A four-state model of the dipole moment μ_z of H₂NO, bounded by hand

H₂NO is planar (yz), with N–O in that order along the twofold axis z. It has N–H = 1.02 Å, N–O = 1.27 Å and ∠HNO = 121°. Take the Coulomb Hamiltonian Ĥ of 9 electrons (8 more are frozen) in 8 orbitals: 1b₂² 5a₁² 1b₁² 2b₂² 2b₁¹ of Hartree–Fock (ROHF) in cc-pVDZ, and the 3 virtual combinations closest to the STO-3G space. A is the dipole moment μ_z, Σqz over all charges q, about the centre of nuclear charge (in D).

Keep only the ROHF determinant Φ and the normalized parts 5a₁ 1b₁ → 2b₁ 7a₁ of ĤΦ, 1b₁ → 2b₁ of AΦ and 5a₁² → 7a₁² of ĤΦ. In that order, rounding defines a finite model. With rows separated by semicolons, the energy above Φ's, in 0.01 Eh, is
H = [0, 14, 0, 13; 14, 126, −16, 14; 0, −16, 32, 0; 13, 14, 0, 193],
and A = −2.758 + 0.1B, with
B = [0, 0, 28, 0; 0, −6, 28, 0; 28, 28, −28, 0; 0, 0, 0, 45].
Enclose ⟨B⟩ in the lowest eigenvector ψ of H, whose eigenvalue is E₀. Bounds are rounded outwards.

The bounds on s² and 2sΔ, and the second proof's energy U, are rounded up before they are used. Widths and the percentage come from the printed numbers.

Without its first row and column, H has Gershgorin discs that start at 126 − 16 − 14 = 96, 32 − 16 = 16 and 193 − 14 = 179. By interlacing, its second eigenvalue is at least β = 16. The discs of B give −84 ≤ B ≤ 45. A trial vector with mean energy U and variance σ² is within an angle of ψ whose sine s obeys s² ≤ σ²/(σ² + (β − U)²). If B has mean b and variance Δ² in it, splitting ψ along and across it gives b − 2sΔ − s²(b + 84) ≤ ⟨B⟩ ≤ b + 2sΔ + s²(45 − b).

Φ itself has U = b = 0, σ² = 14² + 13² = 365 and Δ² = 28² = 784. So s² ≤ 365/(365 + 16²) ≈ 0.588, 2sΔ ≤ 43.0, and ⟨B⟩ lies in [−93, 70].

First-order perturbation theory gives (1, −14/126, 0/32, −13/193), and 20 times that rounds to v = (20, −2, 0, −1). Then v·v = 405, Hv = (−41, 14, 32, 39) and Bv = (0, 12, 504, −45), so U = −887/405 ≈ −2.19012, σ² = 4422/405 − U² ≈ 6.1219, b = 21/405 ≈ 0.052 and Δ² = 256185/405 − b² ≈ 632.6. So s² ≤ 6.1219/(6.1219 + 18.19²) ≈ 0.0182, 2sΔ ≤ 6.79, and ⟨B⟩ lies in [−9, 8].

Correcting each entry but the first by its residual over H_ii − U gives (20, −2 − 9.6/128.2, −32/34.2, −1 − 36.8/195.2), and 5 times that rounds to v = (100, −10, −5, −6). Then v·v = 10161, Hv = (−218, 136, 0, 2) and Bv = (−140, −80, 2660, −270), so U = −23172/10161 ≈ −2.28048, σ² = 66024/10161 − U² ≈ 1.2972, b = −24880/10161 ≈ −2.449 and Δ² = 7174500/10161 − b² ≈ 700.1. So s² ≤ 1.2972/(1.2972 + 18.28²) ≈ 0.00387, 2sΔ ≤ 3.30, and ⟨B⟩ lies in [−6.1, 1.1].

A second proof needs no gap. If H + λB − L is positive, its mean in ψ gives λ⟨B⟩ ≥ L − E₀ ≥ L − U, with U = −2.28 from the last v. Each L is just under the lowest eigenvalue of H + λB, found numerically, at the best of 12 round λ of each sign. For λ = 0.02 and L = −2.349 that matrix is [2.349, 14, 0.56, 13; 14, 128.229, −15.44, 14; 0.56, −15.44, 33.789, 0; 13, 14, 0, 196.249]. Eliminating from the last row up, exactly but shown rounded, leaves [1.4878, 13.0726, 0.56; 13.0726, 127.2303, −15.44; 0.56, −15.44, 33.789], then [1.4786, 13.3285; 13.3285, 120.1749], and finally 1.4786 − 13.3285²/120.1749 ≈ 0.0003. All pivots are positive, so ⟨B⟩ ≥ (−2.349 + 2.28)/0.02 = −3.45.

For λ = −0.02 and L = −2.25 that matrix is [2.25, 14, −0.56, 13; 14, 128.37, −16.56, 14; −0.56, −16.56, 34.81, 0; 13, 14, 0, 194.35]. Eliminating from the last row up, exactly but shown rounded, leaves [1.3804, 13.0635, −0.56; 13.0635, 127.3615, −16.56; −0.56, −16.56, 34.81], then [1.3714, 12.7971; 12.7971, 119.4835], and finally 1.3714 − 12.7971²/119.4835 ≈ 0.0008. All pivots are positive, so ⟨B⟩ ≤ (−2.25 + 2.28)/(−0.02) = −1.5.

The second proof's interval is 3.7 times narrower than the first proof's best. Together they put ⟨B⟩ in [−3.45, −1.5], and this model's ⟨A⟩ in [−3.103, −2.908] D. Diagonalization (uncertified) gives E₀ = −2.291, a second eigenvalue of 29.5 against β = 16, and ⟨B⟩ = −2.483, of whose size the width is 79%. With all ²B₁ states of these orbitals, ⟨A⟩ would be −2.88; the bounds cover neither the truncation nor the rounding.